Six particles with a logarithmic potential: the lowest level of each permutation symmetry

Six particles of equal mass move in the three-dimensional continuum at zero total momentum, with H = Σpᵢ²/2m + Σv(rᵢⱼ) over 15 pairs and v(r) = ln r. Units are ħ = m = 1. Functions of their positions are sorted by Young diagrams, from the symmetric [6] to the antisymmetric [1,1,1,1,1,1]. Bound the bottom E of the spectrum for each diagram. Which orderings follow?

Bounds and ranges are rounded outwards (lower ends down, upper ends up). Gaps come from the printed numbers.

Pairs. At zero total momentum H is the sum over pairs of ap² + v with a = 2/6 (Hall–Post), so an even pair is above that operator's lowest even level, and an odd pair above its lowest odd one. These are at least 0.495 and 1.091. On average, even pairs outnumber odd ones by the diagram's content, Σ(column − row).
Stars. H is also half the sum, over each choice of a central particle, of the others moving independently around it in ap² + v with a = 1/5 (Lévy-Leblond). They must fill its levels as if each column of the diagram were one kind of fermion. Let Fₙ be the sum of the lowest n states; labels such as 1p count the levels within a partial wave. A column of length n then contributes [(6 − n)Fₙ + nFₙ₋₁]/2. The lowest states are at or above 0.239 (1s), 0.836 (1p ×3) and 1.042 (2s).
diagram | content | even, odd pairs | pairs: E ≥
[6] | 15 | 15, 0 | 7.42
[5,1] | 9 | 12, 3 | 9.21
[4,2] | 5 | 10, 5 | 10.40
[4,1,1] | 3 | 9, 6 | 11.00
[3,3] | 3 | 9, 6 | 11.00
[3,2,1] | 0 | 7.5, 7.5 | 11.89
[3,1,1,1] | −3 | 6, 9 | 12.78
[2,2,2] | −3 | 6, 9 | 12.78
[2,2,1,1] | −5 | 5, 10 | 13.38
[2,1,1,1,1] | −9 | 3, 12 | 14.57
[1,1,1,1,1,1] | −15 | 0, 15 | 16.36
Stars beat pairs for none of these; for [1,1,1,1,1,1] they give 3 F₅ ≥ 11.36.

Upper bounds come from one determinant for each column, a product that has exactly that symmetry because the columns fill nested sets of oscillator orbitals, the lowest being exp(−r²/2s), filled in the order x, y, z, xx, xy, xz, yy, …. With Q quanta, their internal kinetic energy is (Q + 7.5)/2s, and their potential energy is a sum of Talmi integrals Iₖ, the means of v in the densities r²ᵏ exp(−r²/2s). As v is concave in r², any tangent α + λr² lies above it, and that solvable problem bounds E from the same side (envelope theory). The gap to the best lower bound is relative to the trial state's kinetic energy.
diagram | Q | ⟨V⟩ | s | E ≤ | envelope: E ≤ | gap
[6] | 0 | 15I₀ | 0.5 | 7.78 | 10.55 | 4.8%
[5,1] | 1 | 12I₀ + 3I₁ | 0.567 | 9.72 | 12.42 | 6.8%
[4,2] | 2 | (39/4)I₀ + (9/2)I₁ + (3/4)I₂ | 0.633 | 11.45 | 14.09 | 14%
[4,1,1] | 2 | 9I₀ + 6I₁ | 0.633 | 11.55 | 14.09 | 7.3%
[3,3] | 3 | (33/4)I₀ + (9/2)I₁ + (9/4)I₂ | 0.7 | 13.00 | 15.59 | 27%
[3,2,1] | 3 | 7I₀ + 7I₁ + I₂ | 0.7 | 13.17 | 15.59 | 17%
[3,1,1,1] | 3 | 6I₀ + 9I₁ | 0.7 | 13.30 | 15.59 | 6.9%
[2,2,2] | 4 | 5I₀ + 8I₁ + 2I₂ | 0.767 | 14.72 | 16.96 | 26%
[2,2,1,1] | 4 | (17/4)I₀ + (19/2)I₁ + (5/4)I₂ | 0.767 | 14.82 | 16.96 | 19%
[2,1,1,1,1] | 5 | (23/8)I₀ + (95/8)I₁ − (19/8)I₂ + (21/8)I₃ | 0.833 | 16.08 | 18.21 | 20%
[1,1,1,1,1,1] | 7 | (29/2)I₁ − 5I₂ + (11/2)I₃ | 0.967 | 18.61 | 20.43 | 30%

What follows. The bounds order 43 of the 55 pairs of diagrams, through chains of these steps: [6] is below [5,1]; [5,1] is below [4,2], [4,1,1] and [3,3]; [4,2] and [4,1,1] are below [3,2,1], [3,1,1,1] and [2,2,2]; [3,3], [3,2,1] and [3,1,1,1] are below [2,2,1,1] and [2,1,1,1,1]; [2,2,2], [2,2,1,1] and [2,1,1,1,1] are below [1,1,1,1,1,1]. The step from [6] to [5,1] costs between 1.43 and 2.30.